Beyond T2 with three-electron density matrices: ClSiN with Si–Cl at 4.1 Å, (6e, 6o)

The model geometry is linear, with these bond lengths in Å: Si–N 1.57; Si–Cl 2.03. From there Si–Cl is set to 4.1 Å, the pieces moving rigidly. H is the Coulomb Hamiltonian of 6 electrons in the 6 natural orbitals of a ¹A₁ CASSCF/def2-SVP solution, with 16 inner orbitals (10 a₁, 3 b₁, 3 b₂) kept full. This finite model is defined by its integrals in double precision, and its lower bounds say nothing about the continuum.

Orbitals (C2v labels; main atomic weights):
1 (b₁), 2 (b₂): π(Si–N); N 2p 71%, Si 3p 28%
3 (a₁): σ(Si–N, Si–Cl); Cl 3p 50%, N 2p 39%
4 (a₁): mixed σ; Cl 3p 49%, N 2p 40%
5 (b₁), 6 (b₂): π*(Si–N); Si 3p 64%, N 2p 29%

The determinant Φ with occupations |222000⟩ lies at −802.1972 hartree. E is H's lowest singlet eigenvalue, in millihartree (mEh) from there, and −E will be called the correlation energy. How much of the gap that the two-electron conditions leave do the four three-electron conditions close, and which of them matter?

Energy bounds are rounded outwards (lower ones down, upper ones up). The gaps and percentages that follow come from the printed numbers, except the last sentence's shares, which are rounded to add up to 100%.

⟨H⟩ is linear in the one- and two-electron density matrices (the moments), so its minimum under conditions that every state obeys is a lower bound, here certified in interval arithmetic. The minimizing moments are called the optimum. With annihilators a, occupations n = a†a and their total N, ⟨B†B⟩ ≥ 0 for any linear combination B of monomials aa (D), a†a† (Q) or a†a (G). For aaa (T1) or a†aa (T2), the three-electron terms cancel in ⟨B†B + BB†⟩ ≥ 0. The moments are spin-invariant, and obey the sum rules ⟨X(N − 6)⟩ = ⟨XS_z⟩ = 0 for X = 1 or a†a.

Full CI (55 ¹A₁ functions) gives a state Ψ with the leading weights |222000⟩ 0.505, |220200⟩ 0.412, |112011⟩ 0.013, |110211⟩ 0.011, |022020⟩ 0.010, |202002⟩ 0.010. With such a weight, Φ may lie well above the Hartree–Fock determinant, which would make relative gaps look smaller. Ψ proves E ≤ −304.9252 and is numerically exact, so a lower bound's gap to that is its own slack. With two-electron moments alone:
conditions | E ≥ | gap | gap over −E | seconds
DQG | −316.09 | 11.1648 | 3.7% | 0.1
DQG+T1 | −308.43 | 3.5048 | 1.1% | 0.2
DQG+T1+T2 | −306.091 | 1.1658 | 0.38% | 0.7

T1 and T2 each ask only that a sum of two squares be positive. With three-electron moments as further unknowns, each square can be held positive alone: ⟨B†B⟩ ≥ 0 for B of type aaa (D3) and a†a†a† (Q3), which add up to T1, and a†aa (E3) and a†a†a (F3), which add up to T2. The sum rules, now also with X = a†a†aa, tie the 20 electron triples to the 15 pairs. The unknowns grow from 120 to 835, and the new conditions are matrices of these sizes, by spatial symmetry.
operators | a₁ | a₂ | b₁ | b₂
D3, Q3, spin 1/2 | 18 | 16 | 18 | 18
D3, Q3, spin 3/2 | 4 | 8 | 4 | 4
E3, F3, spin 1/2 | 56 | 48 | 56 | 56
E3, F3, spin 3/2 | 22 | 24 | 22 | 22

Each line below adds some of them to DQG+T1+T2. An eigenvalue is the least value of a condition's mean square over B with coefficients of norm 1, and the last column has those below −10⁻⁵ of the conditions left out, at the optimum found. That optimum is uncertified. Its three-electron moments do not enter ⟨H⟩ and need not be unique, so one violated inequality can sometimes be mended at no cost, even where the whole condition cannot.
added | E ≥ | gap over −E | share of the DQG+T1+T2 gap closed | seconds | eigenvalues
D3 and Q3 | −306.090 | 0.38% | 0.1% | 2.4 | E3 −0.0065, F3 −0.0071
E3 | −305.0070 | 0.027% | 93% | 3.0 | D3 −0.00006, Q3 −0.0013, F3 −0.0021
F3 | −305.0459 | 0.040% | 90% | 3.1 | D3 −0.00061, Q3 −0.00005, E3 −0.00082
E3 and F3 | −304.9716 | 0.015% | 96% | 2.8 | –
all four | −304.9704 | 0.015% | 96% | 3.9 | –

With D3 and Q3, the optimum violates F3, for example on orbitals 1, 2 [π(Si–N)], 3 [σ(Si–N, Si–Cl)], 4 [mixed σ] and 5, 6 [π*(Si–N)]. Take B₁ = a†₁↑a†₄↑a₅↓, B₂ = a†₂↑a†₄↑a₆↓ and B₃ = a†₃↑a†₄↑a₄↓.
rounded mean of | Ψ | optimum
B₁†B₁ = (1−n₁↑)(1−n₄↑)n₅↓ = n₅↓ − n₁↑n₅↓ − n₄↑n₅↓ + n₁↑n₄↑n₅↓ | 0.0118 | 0.0121
B₂†B₂ = (1−n₂↑)(1−n₄↑)n₆↓ | 0.0118 | 0.0121
B₃†B₃ = (1−n₃↑)(1−n₄↑)n₄↓ | 0.0058 | 0.0069
B₁†B₂ = −(1−n₄↑)a†₂↑a†₅↓a₆↓a₁↑ | 0.0047 | 0.0048
B₁†B₃ = −(1−n₄↑)a†₃↑a†₅↓a₄↓a₁↑ | 0.0069 | 0.0084
B₂†B₃ = −(1−n₄↑)a†₃↑a†₆↓a₄↓a₂↑ | 0.0069 | 0.0084
For B = B₁ + B₂ − 2B₃, the last column gives ⟨B†B⟩ = 0.0121 + 0.0121 + 4×0.0069 + 2×0.0048 − 4×0.0084 − 4×0.0084 = −0.0058, against 0.0010 in Ψ. T2 lets this pass, because the optimum's ⟨BB†⟩ is about 0.61, which makes up for it. Imposing this 3×3 block alone gains next to nothing.

With E3, the optimum violates F3, for example on orbitals 1, 2 [π(Si–N)], 3 [σ(Si–N, Si–Cl)], 4 [mixed σ] and 5 [π*(Si–N)]. Take B₁ = a†₄↑a†₄↓a₁↓, B₂ = a†₃↑a†₃↓a₁↓ and B₃ = a†₂↑a†₂↓a₅↓.
rounded mean of | Ψ | optimum
B₁†B₁ = n₁↓(1−n₄↑)(1−n₄↓) = n₁↓ − n₁↓n₄↑ − n₁↓n₄↓ + n₁↓n₄↑n₄↓ | 0.52238 | 0.52240
B₂†B₂ = n₁↓(1−n₃↑)(1−n₃↓) | 0.42683 | 0.42563
B₃†B₃ = (1−n₂↑)(1−n₂↓)n₅↓ | 0.00215 | 0.00222
B₁†B₂ = n₁↓a†₃↑a†₃↓a₄↓a₄↑ | −0.47219 | −0.47159
B₁†B₃ = a†₁↓a₄↓a₄↑a†₂↑a†₂↓a₅↓ = a†₁↓a†₂↑a†₂↓a₅↓a₄↓a₄↑ | 0.00014 | 0.00021
B₂†B₃ = a†₁↓a₃↓a₃↑a†₂↑a†₂↓a₅↓ = a†₁↓a†₂↑a†₂↓a₅↓a₃↓a₃↑ | −0.00012 | −0.00118
For B = 8B₁ + 9B₂ + 4B₃, the last column gives ⟨B†B⟩ = 64×0.52240 + 81×0.42563 + 16×0.00222 − 144×0.47159 + 64×0.00021 − 72×0.00118 = −0.03533, against 0.04491 in Ψ. T2 lets this pass, because the optimum's ⟨BB†⟩ is about 15, which makes up for it. Imposing this 3×3 block alone gives E ≥ −305.0054, closing 2.0% of the gap of that rung.

With F3, the optimum violates E3, for example on orbitals 1, 2 [π(Si–N)], 4 [mixed σ] and 5, 6 [π*(Si–N)]. Take B₁ = a†₄↓a₁↓a₁↑, B₂ = a†₄↓a₂↓a₂↑, B₃ = a†₄↓a₆↓a₆↑ and B₄ = a†₄↓a₅↓a₅↑.
rounded mean of | Ψ | optimum
B₁†B₁ = n₁↑n₁↓(1−n₄↓) = n₁↑n₁↓ − n₁↑n₁↓n₄↓ | 0.51999 | 0.51936
B₂†B₂ = n₂↑n₂↓(1−n₄↓) | 0.51999 | 0.51936
B₃†B₃ = (1−n₄↓)n₆↑n₆↓ | 0.01147 | 0.01134
B₄†B₄ = (1−n₄↓)n₅↑n₅↓ | 0.01147 | 0.01134
B₁†B₂ = (1−n₄↓)a†₁↑a†₁↓a₂↓a₂↑ | 0.00258 | 0.00221
B₁†B₃ = (1−n₄↓)a†₁↑a†₁↓a₆↓a₆↑ | −0.00945 | −0.00814
B₁†B₄ = (1−n₄↓)a†₁↑a†₁↓a₅↓a₅↑ | −0.07552 | −0.07533
B₂†B₃ = (1−n₄↓)a†₂↑a†₂↓a₆↓a₆↑ | −0.07552 | −0.07533
B₂†B₄ = (1−n₄↓)a†₂↑a†₂↓a₅↓a₅↑ | −0.00945 | −0.00814
B₃†B₄ = (1−n₄↓)a†₆↑a†₆↓a₅↓a₅↑ | 0.00258 | 0.00193
For B = B₁ + B₂ + 6B₃ + 6B₄, the last column gives ⟨B†B⟩ = 0.51936 + 0.51936 + 36×0.01134 + 36×0.01134 + 2×0.00221 − 12×0.00814 − 12×0.07533 − 12×0.07533 − 12×0.00814 + 72×0.00193 = −0.00470, against 0.01746 in Ψ. T2 lets this pass, because the optimum's ⟨BB†⟩ is about 29, which makes up for it. Imposing this 4×4 block alone gains next to nothing.

The optima can be compared with Ψ. In this selection, n with no arrow counts both spins, and S is an orbital's spin.
rounded mean of | Ψ | all four | DQG+T1+T2 | DQG
n₁, n₂ | 1.924 | 1.924 | 1.921 | 1.867
n₃ | 1.098 | 1.099 | 1.098 | 1.147
n₄ | 0.902 | 0.901 | 0.902 | 0.946
n₅, n₆ | 0.076 | 0.076 | 0.079 | 0.086
a†₄↑a†₄↓a₃↓a₃↑ | −0.489 | −0.489 | −0.487 | −0.448
a†₅↑a†₅↓a₁↓a₁↑ | −0.138 | −0.138 | −0.140 | −0.153
a†₆↑a†₆↓a₁↓a₁↑ | −0.017 | −0.017 | −0.017 | −0.003
S₁·S₅ | −0.013 | −0.013 | −0.013 | −0.014
S₁·S₂ | −0.008 | −0.008 | −0.009 | −0.015

So −304.9704 ≤ E ≤ −304.9252. The three-electron conditions divide the gap by about 1.1658/0.0452 = 26, for 5.6 times the run time. What is left is the sum of the certificate's squares in Ψ. In the one found, before rounding, F3 holds 54%, E3 holds 40%, D3 holds 3% and Q3 holds 3%.